¹³⁷Sn in the f7/2–p3/2–p1/2–h9/2–f5/2 shell model with a Gaussian force, spin 5/2

¹³⁷Sn is modelled as five neutrons outside an inert ¹³²Sn core, in the finite basis of the orbits 1f7/2, 2p3/2, 2p1/2, 0h9/2 and 1f5/2 at ε = 0, 0.9, 1.4, 1.6 and 2 MeV. They interact only through the force v exp(−r₁₂²/b²), for oscillator orbitals of length b, with v = −24 MeV in spin singlets and 12 MeV in triplets. Bound E, the lowest of the 1,267 levels with spin I = 5/2.

Bounds are rounded outwards (lower ones down, upper ones up). Gaps come from the printed numbers, and each set of other percentages is rounded to sum to 100%, counting any unlisted rest.

Some diagonal elements of the interaction V, in MeV:
f7/2–f7/2, J = 0, 2, 4, 6: −0.79, −0.21, −0.05, 0.04
f7/2–p3/2, J = 2…5: −0.55, 0.05, −0.10, 0.29
f7/2–p1/2, J = 3, 4: 0.23, −0.20
p3/2–p3/2, J = 0, 2: −0.92, −0.12
p3/2–p1/2, J = 1, 2: 0.31, −0.55
p1/2–p1/2, J = 0: −0.31
Between J = 0 pairs in f7/2, p3/2, p1/2, h9/2, f5/2, V ≈ [−0.79, −0.42, −0.35, −0.41, −1.11; −0.42, −0.92, −0.87, −0.16, −0.41; −0.35, −0.87, −0.31, −0.09, −0.23; −0.41, −0.16, −0.09, −0.52, −0.19; −1.11, −0.41, −0.23, −0.19, −0.47].

Average over all determinants of (f7/2)⁵. Pair counts times means of the unrounded V are 10·(−0.062) for f7/2–f7/2. With Σε = 0, this centroid, taken without regard to spin, is −0.62.

H is the sum over 10 pairs of V + (ε₁ + ε₂)/4, whose lowest eigenvalues are at least −2.047 (J = 0), −1.502 (J = 2), −1.011 (J = 4) and −0.633 (J = 6). So E ≥ 10·(−2.047) ≥ −20.47. By Sasaki's bound one pair state holds at most (5 − 1)/2 = 2 pairs, so filling the multiplets gives E ≥ 2·(−2.047) + 8·(−1.502) ≥ −16.11.

Minimizing ⟨H⟩ over two-body density matrices that obey necessary conditions gives a lower bound. Coupled to good angular momentum, the matrix has 241 entries, with ⟨I²⟩ = 35/4 (which fixes the spin only on average). D, Q and G require ⟨O†O⟩ ≥ 0 for O = aa, a†a† and a†a, and T1 and T2 require ⟨O†O + OO†⟩ ≥ 0 for a†a†a† and a†a†a, in blocks labelled by the rank of O. Where a row's optimum clearly violates a block not yet imposed, one is named.
conditions | blocks, largest size | E ≥ | gap | violated eigenvalue | time
D | 9, 11 | −14.98 | 1242% | G(1): −1.1 | 60 ms
DQ | 18, 11 | −14.98 | 1242% | G(1): −1.1 | 0.1 s
DG | 19, 20 | −2.83 | 107% | T2(3/2): −0.068 | 0.3 s
DQG | 28, 20 | −2.83 | 107% | T2(3/2): −0.068 | 0.3 s
+T1 | 40, 65 | −2.83 | 107% | T2(3/2): −0.068 | 3 s
+T2 | 53, 204 | −2.68 | 93% | – | 52 s
From above, diagonalization (10,517 states, 1 s) gives −1.69. So −2.68 ≤ E ≤ −1.69 MeV, with the lower bound from the +T2 row, whose own certificate isn't printed. Gaps to that upper bound are shares of 1.07 MeV, the trial state's gain below the centroid.

In the trial state, the DQG certificate's squares make up its gap of 1.14 MeV (G 90%, D 10%). Of its 10 G blocks, these matter most. Listed, from unrounded values, are the lowest eigenvalue at the DQ optimum, the MeV lost if the block is dropped, its squares' value in the trial state, and the main transitions in its leading square.
block | eigenvalue | loss | value | transitions
(1) | −1.05 | 4.9 | 0.20 | 46% f5/2→f7/2, 10% p1/2→p3/2, 9% p3/2→p3/2
(3) | −1.05 | 0.95 | 0.38 | 15% f5/2→f7/2, 14% h9/2→p3/2, 14% h9/2→f7/2
(5) | −0.61 | 0.23 | 0.31 | 19% p3/2→f7/2, 18% f7/2→f7/2, 15% f5/2→f5/2
(2) | −1.02 | 0.12 | 0.09 | 30% f5/2→f7/2, 19% h9/2→f7/2, 13% h9/2→f5/2
(4) | −0.61 | 0.013 | 0.04 | 44% h9/2→f7/2, 22% f5/2→f7/2, 11% f5/2→p3/2

The orbits' occupations (uncertified), and the number of pairs in the fullest J = 0 state:
optimum | f7/2 | p3/2 | p1/2 | h9/2 | f5/2 | pairs
DQ | 1.71 | 1.41 | 0.66 | 0.67 | 0.56 | 7.62
DQG | 4.01 | 0.47 | 0.14 | 0.08 | 0.30 | 1.67
+T1 | 4.01 | 0.47 | 0.14 | 0.08 | 0.30 | 1.67
+T2 | 4.05 | 0.43 | 0.13 | 0.10 | 0.29 | 1.69
diagonalization | 4.27 | 0.40 | 0.10 | 0.04 | 0.19 | 0.34

The lowest level of each of these spins, with the same H, has these two lower bounds and upper bound:
I | DQG | +T2 | E ≤
1/2 | −2.89 | −2.78 | −1.15
3/2 | −2.87 | −2.75 | −1.64
5/2 | −2.83 | −2.68 | −1.69
7/2 | −2.77 | −2.58 | −2.08
9/2 | −2.68 | −2.43 | −1.38
11/2 | −2.57 | −2.24 | −1.42
13/2 | −2.43 | −2.02 | −0.84
These figures can't order I = 1/2, 3/2, 5/2, 9/2 or 11/2 against I = 7/2. Above the I = 7/2 level, I = 13/2 lies at 0.06 to 1.74 MeV.